A perturbation series with a proved remainder for a hindered plane rotor

(a) A plane rotor has H = −d²/dθ² + V with V = gP and P = −6 cos θ − cos 2θ, on 2π-periodic functions and in units of its rotational constant. E₀ is its lowest energy. Enclose E₀ for every g ≥ 0.
(b) As in (a), with P = −3 cos θ − cos 2θ.

Bounds are rounded outwards (lower ones down, upper ones up). Percentage gaps come from the rounded numbers as printed.

(a) The ground state has no node, so work among states even in θ. Put c = cos θ ∈ [−1, 1].

For W = w(c) sin θ, E₀ lies between the extremes of the local energy of exp(−∫W), U = V + W′ − W², where W′ = cw − (1 − c²)dw/dc. Expand W = gW₁ + g²W₂, and make U constant order by order. At order k, Wₖ′ must be a source's mean minus that source, where ⟨cⁿ⁺²⟩/⟨cⁿ⟩ = (n + 1)/(n + 2) and odd moments vanish.

Order 1. The source is P = −2c² − 6c + 1, with mean −1 + 1 = 0. So W₁′ = 2c² + 6c − 1 and W₁ = (c + 6) sin θ.

Order 2. The source is −W₁² = c⁴ + 12c³ + 35c² − 12c − 36, with mean 3/8 + 35/2 − 36 = −145/8. So W₂′ = −c⁴ − 12c³ − 35c² + 12c + 143/8 and W₂ = (−c³/4 − 4c² − 143c/8 + 4) sin θ.

What remains is U = −145g²/8 + g³A − g⁴W₂², with A = −2W₁W₂ = −c⁶/2 − 11c⁵ − 333c⁴/4 − 391c³/2 + 527c²/4 + 413c/2 − 48. Now
  A + 6857/64 = (c + 1/2)²[(1 − c)[(c + 1)[(1/2)(c + 21/2)² + 18] + 523/4] + 523/16] + 1075c²/32 ≥ 0
  111125/1458 − A = (c − 2/3)²[(c + 1)[(c + 1)[(1/2)(c + 32/3)² + 715/36] + 4255/27] + 3095/162] + (625/54)(1 − c) ≥ 0
and as |cⁿ sin θ| ≤ √(nⁿ/(n + 1)ⁿ⁺¹), |W₂| ≤ (1/8)(3√3/8 + 64√3/9 + 143/2 + 32) ≤ √(2121/10). So
  −145g²/8 − 6857g³/64 − 2121g⁴/10 ≤ E₀ ≤ 111125g³/1458 − 145g²/8

At three couplings, the last bounds on E₀ and their gap as a share of the second-order term are
g | lower | upper | numerical (uncertified) | size of that term | gap
1/128 | −0.001159 | −0.001069 | −0.001112 | 0.00111 | 8.1%
1/32 | −0.0212 | −0.0153 | −0.0178 | 0.0177 | 33%
1/8 | −0.55 | −0.13 | −0.25 | 0.283 | 148%

(b) Order 1. The source is P = −2c² − 3c + 1, with mean −1 + 1 = 0. So W₁′ = 2c² + 3c − 1 and W₁ = (c + 3) sin θ.

Order 2. The source is −W₁² = c⁴ + 6c³ + 8c² − 6c − 9, with mean 3/8 + 4 − 9 = −37/8. So W₂′ = −c⁴ − 6c³ − 8c² + 6c + 35/8 and W₂ = (−c³/4 − 2c² − 35c/8 + 2) sin θ.

What remains is U = −37g²/8 + g³A − g⁴W₂², with A = −2W₁W₂ = −c⁶/2 − 11c⁵/2 − 81c⁴/4 − 67c³/4 + 131c²/4 + 89c/4 − 12. Now
  A + 16 = (c + 1/3)²[(1 − c)[(c + 1)[(1/2)(c + 31/6)² + 281/72] + 1099/108] + 1057/162] + 4c² + (14c/81 + 166/729) ≥ 0
  4311/512 − A = (c − 3/4)²[(c + 1)[(c + 1)[(1/2)(c + 21/4)² + 73/16] + 245/16] + 127/48] + 487c²/1536 ≥ 0
and as |cⁿ sin θ| ≤ √(nⁿ/(n + 1)ⁿ⁺¹), |W₂| ≤ (1/8)(3√3/8 + 32√3/9 + 35/2 + 16) ≤ √(128/5). So
  −37g²/8 − 16g³ − 128g⁴/5 ≤ E₀ ≤ 4311g³/512 − 37g²/8

At three couplings, the last bounds on E₀ and their gap as a share of the second-order term are
g | lower | upper | numerical (uncertified) | size of that term | gap
1/64 | −0.001192 | −0.001097 | −0.001141 | 0.00113 | 8.4%
1/16 | −0.0224 | −0.0160 | −0.0186 | 0.0181 | 35%
1/4 | −0.64 | −0.15 | −0.27 | 0.289 | 170%